²³Na in the d5/2–s1/2–d3/2 shell model with a contact force, spin 5/2

²³Na is modelled as three protons and four neutrons outside an inert ¹⁶O core, in the finite basis of the orbits 0d5/2, 1s1/2 and 0d3/2 at ε = 0, 0.9 and 5.1 MeV. They interact only through the contact force −C b³ δ(r₁ − r₂), for oscillator orbitals of length b, with C = 40 MeV for pairs of isospin 0 and 50 MeV for isospin 1. Bound E, the lowest of the 2,361 levels with spin I = 5/2.

Bounds are rounded outwards (lower ones down, upper ones up). Gaps come from the printed numbers, and each set of other percentages is rounded to sum to 100%, counting any unlisted rest.

Diagonal elements of the interaction V, in MeV:
d5/2–d5/2, J = 0…5: −2.50, −1.09, −0.57, −0.61, −0.24, −0.95
d5/2–s1/2, J = 2, 3: −0.32, −0.79 (T = 0) and −0.60, 0 (T = 1)
d5/2–d3/2, J = 1…4: −2.40, −0.95, −0.50, −0.95 (T = 0) and 0, −0.29, 0, −0.95 (T = 1)
s1/2–s1/2, J = 0, 1: −2.03, −1.63
s1/2–d3/2, J = 1, 2: −0.79, −0.48 (T = 0) and 0, −0.40 (T = 1)
d3/2–d3/2, J = 0…3: −1.67, −0.80, −0.33, −0.80
Between J = 0 pairs in d5/2, s1/2, d3/2, V ≈ [−2.50, −0.86, −2.04; −0.86, −2.03, −0.70; −2.04, −0.70, −1.67].

Average over all determinants of protons (d5/2)³, neutrons (d5/2)⁴. Pair counts times means of the unrounded V, isospin 0 then 1, are 7·(−0.857) + 14·(−0.500) for d5/2–d5/2. With Σε = 0, this centroid, taken without regard to spin, is −13.00.

H is the sum over 21 pairs of V + (ε₁ + ε₂)/6, whose lowest eigenvalues, with their (J, T), are at least −4.134 (0, 1), −3.149 (1, 0), −1.408 (2, 1) and −1.276 (3, 0). So E ≥ 21·(−4.134) ≥ −86.82. By Sasaki's bound one pair state holds at most (7 − 1)/2 = 3 pairs, so filling the multiplets gives E ≥ 9·(−4.134) + 9·(−3.149) + 3·(−1.408) ≥ −69.78.

Minimizing ⟨H⟩ over two-body density matrices that obey necessary conditions gives a lower bound. Coupled to good angular momentum, the matrix has 63 entries, with ⟨I²⟩ = 35/4 (which fixes the spin only on average) and ⟨T²⟩ ≥ 3/4. D, Q and G require ⟨O†O⟩ ≥ 0 for O = aa, a†a† and a†a, and T1 and T2 require ⟨O†O + OO†⟩ ≥ 0 for a†a†a† and a†a†a, in blocks labelled by the rank and isospin of O. Where a row's optimum clearly violates a block not yet imposed, one is named.
conditions | blocks, largest size | E ≥ | gap | violated eigenvalue | time
D | 10, 5 | −60.73 | 617% | G(1, 0): −2.2 | 30 ms
DQ | 20, 5 | −60.73 | 617% | G(1, 0): −2.2 | 40 ms
DG | 22, 8 | −24.28 | 69% | T2(3/2, 1/2): −0.16 | 70 ms
DQG | 32, 8 | −24.28 | 69% | T2(3/2, 1/2): −0.16 | 80 ms
+T1 | 45, 22 | −24.21 | 68% | T2(3/2, 1/2): −0.14 | 0.2 s
+T2 | 60, 66 | −22.04 | 36% | – | 1 s
From above, diagonalization (10,014 states, 0.5 s) gives −19.66. So −22.04 ≤ E ≤ −19.66 MeV, with the lower bound from the +T2 row, whose own certificate isn't printed. Gaps to that upper bound are shares of 6.66 MeV, the trial state's gain below the centroid.

In the trial state, the DQG certificate's squares make up its gap of 4.62 MeV (G 69%, D 31%). Of its 12 G blocks, these matter most. Listed, from unrounded values, are the lowest eigenvalue at the DQ optimum, the MeV lost if the block is dropped, its squares' value in the trial state, and the main transitions in its leading square.
block | eigenvalue | loss | value | transitions
(1, 0) | −2.25 | 4.3 | 0.28 | 47% d3/2→d5/2, 33% d3/2→d3/2, 13% s1/2→s1/2
(3, 0) | −1.16 | 4.1 | 0.80 | 42% d3/2→d3/2, 34% d5/2→d5/2, 22% d3/2→d5/2
(1, 1) | −0.82 | 2.2 | 0.88 | 53% d3/2→d5/2, 19% d5/2→d5/2, 15% s1/2→s1/2
(2, 0) | −1.16 | 2.0 | 0.43 | 51% d3/2→s1/2, 26% s1/2→d5/2, 16% d5/2→s1/2
(3, 1) | −0.12 | 0.14 | 0.56 | 37% d3/2→d5/2, 35% d5/2→d5/2, 14% s1/2→d5/2
(4, 0) | −0.58 | 0.080 | 0.13 | 85% d3/2→d5/2, 15% d5/2→d3/2
(5, 0) | −0.55 | 0.031 | 0.10 | 100% d5/2→d5/2
(0, 1) | −0.56 | 0.0078 | 0.02 | 80% d3/2→d3/2, 16% d5/2→d5/2

The orbits' occupations (uncertified), and the number of pairs in the fullest J = 0 isotriplet:
optimum | d5/2 | s1/2 | d3/2 | pairs
DQ | 4.25 | 1.80 | 0.95 | 13.69
DQG | 5.12 | 1.38 | 0.50 | 2.72
+T1 | 5.09 | 1.35 | 0.56 | 2.77
+T2 | 5.59 | 0.93 | 0.48 | 2.49
diagonalization | 5.88 | 0.78 | 0.33 | 2.27

The lowest level of each of these spins, with the same H, has these two lower bounds and upper bound:
I | DQG | +T2 | E ≤
1/2 | −24.74 | −22.56 | −19.08
3/2 | −24.58 | −22.41 | −18.88
5/2 | −24.28 | −22.04 | −19.66
7/2 | −23.83 | −21.45 | −17.50
9/2 | −23.22 | −20.63 | −17.66
11/2 | −22.43 | −19.53 | −15.91
13/2 | −21.48 | −18.14 | −15.90
These figures can't order I = 1/2, 3/2, 7/2 or 9/2 against I = 5/2. Above the I = 5/2 level, I = 11/2 lies at 0.13 to 6.13 and I = 13/2 lies at 1.52 to 6.14 MeV.